First hole band in a continuum model of twisted bilayer WSe₂ at 3.7°

Take a moiré period of 5.1 nm and a mass of 0.43 mₑ, rounded so that a wave p = (h, j), in reciprocal vectors 60° apart, costs 179|p|² = 179(h² + hj + j²) meV. Summing over g = (1, 0), (−1, 1), (0, −1), and with illustrative couplings, one valley's holes see −16 Σ cos(g·r + 128°) in layer 1 and −16 Σ cos(g·r − 128°) in layer 2. Tunnelling out of layer 2 multiplies by −18 Σ exp(iq·r), over q = (−1/3, −1/3), (2/3, −1/3), (−1/3, 2/3). Bloch vector k has p = k + G + K in layer 1 and k + G − K in layer 2, with K = (1/3, 1/3). G is any reciprocal vector. With bands E₁(k) ≤ E₂(k) ≤ …, bound the first one's width W and the gap Δ = min E₂ − max E₁, and test whether the band is topological.

Bounds not marked as approximate are rounded outwards (lower ones down, upper ones up), scaled squared distances up and margins down. Percentages and bounds on W and Δ come from the printed numbers.

The potential is at least −47.6 and the tunnelling at most 54 in norm, so H ≥ 179|p|² − 101.6. Using that on the waves beyond a cutoff, in the Schur complement, gives a lower matrix to set against Ritz's. At Γ and ±K, combine each wave with its turns by 120°, which takes (1, 0) to (−1, 1), and by 240°, weighted by 1, ωᵐ and ω²ᵐ, with ω = exp(2πi/3). H conserves this rotation index m, and the waves with |p|² ≤ 1/3 give these small matrices:

k | m | layer: diagonal entry | size of coupling | lowest level ≤ | with more waves
Γ | 0 | 1: 179/3 − 16 cos 128° ≈ 69.52; 2: 179/3 − 16 cos 128° ≈ 69.52 | 36 | 33.6 | [32.8, 32.9]
Γ | 1 | 1: 179/3 − 16 cos 248° ≈ 65.66; 2: 179/3 − 16 cos 248° ≈ 65.66 | 18 | 47.7 | [44.3, 44.4]
Γ | 2 | 1: 179/3 − 16 cos 8° ≈ 43.82; 2: 179/3 − 16 cos 8° ≈ 43.82 | 18 | 25.9 | [25.4, 25.5]
K | 0 | 1: 179/3 − 16 cos 128° ≈ 69.52; 2: 0 | 18√3 | −11.9 | [−13.3, −13.2]
K | 1 | 1: 179/3 − 16 cos 8° ≈ 43.82 | – | 43.9 | [38.2, 38.3]
K | 2 | 1: 179/3 − 16 cos 248° ≈ 65.66 | – | 65.7 | [59.3, 59.4]

Inversion with the layers swapped gives −K the levels of K, with the same m. In the whole zone |k| ≤ 1/√3, and one lower matrix serves for all levels below 40 if the omitted waves lie higher:

waves | omitted waves at least | upper − lower for E₁ and E₂ at the corners
24 | 179(√(13/3) − 1/√3)² − 101.6 ≈ 303 | up to about 0.14
42 | 179(√(19/3) − 1/√3)² − 101.6 ≈ 572 | up to about 0.0016

The symmetry k → −k, the rotations and a mirror with complex conjugation leave 1/12 of the zone, a triangle with corners Γ = (0, 0), M = (1/2, 0) and K = (1/3, 1/3). Cut it into cells, and let μ ≤ E₁ be the lower matrix's least eigenvalue. For any point c, μ − 179|k − c|² is concave in k, so its least value at the corners bounds the whole cell. With rounded entries, four triangles give E₁ ≥ −13.7:

corners | μ there | c | 179 × squared distance to c | least difference
Γ, M, (1/6, 1/6) | 25.4, −7.5, −1.5 | (0.4, 0.05) | 32.7, 1.4, 7.4 | −8.9
(1/6, 1/6), (1/3, 1/12), K | −1.5, −6.1, −13.3 | (0.33, 0.29) | 11.2, 7.6, 0.4 | −13.7
(1/3, 1/12), (5/12, 1/6), K | −6.1, −10.8, −13.3 | (0.33, 0.29) | 7.6, 2.2, 0.4 | −13.7
(1/3, 1/12), M, (5/12, 1/6) | −6.1, −7.5, −10.8 | (0.42, 0.16) | 3.6, 3.5, 0.1 | −11.0

From above, freeze each cell's lowest state at its centre. Its energy is convex in k, so the corners prove E₁ ≤ 31.2:

corners | frozen state's energy there
Γ, (1/4, 0), (1/12, 1/12) | 31.2, 4.7, 13.9
(1/12, 1/12), (1/4, 0), (1/6, 1/6) | 13.4, 5.2, −0.3
(1/6, 1/6), M, K | −0.3, −2.4, −11.3
(1/4, 0), M, (1/6, 1/6) | 3.8, −6.0, 1.9

E₂ is bounded from below like E₁, after adding to the lower matrix a large multiple of the projector on the centre's lowest state, which has rank one. Conversely, E₁ ≤ −13.219 at K, E₁ ≥ 25.494 at Γ and E₂ ≤ 18.606 at M, so Δ ≤ −6.888 and W ≥ 38.713. The slack is the distance to that, as a share of it. Now bisect the worst cell repeatedly, each half keeping its parent's bound if that is better. Here the corner values and distances aren't rounded.

triangles, at most | min E₁ ≥ | max E₁ ≤ | min E₂ ≥ | W ≤ | slack | time
4 | −13.6 | 31.2 | 14.9 | 44.8 | 16% | 95 ms
16 | −13.223 | 25.501 | 18.571 | 38.724 | 0.028% | 0.4 s

So 38.713 ≤ W ≤ 38.724 and −6.930 ≤ Δ ≤ −6.888 meV. The bands overlap in energy, so these bounds don't show that band 1 is separate, or decide its Chern number.

As the tunnelling varies from its 18 meV, these are the lowest state's m and the least margin by which it lies below the next:

tunnelling | Γ | K | −K
2 | 2, by 3.3 | 0, by 44 | 0, by 44
5 | 2, by 8.3 | 0, by 45 | 0, by 45
12 | 2, by 13 | 0, by 47 | 0, by 47
30 | 0, by 5.1 | 0, by 60 | 0, by 60

So bands 1 and 2 touch at Γ between 12 and 30.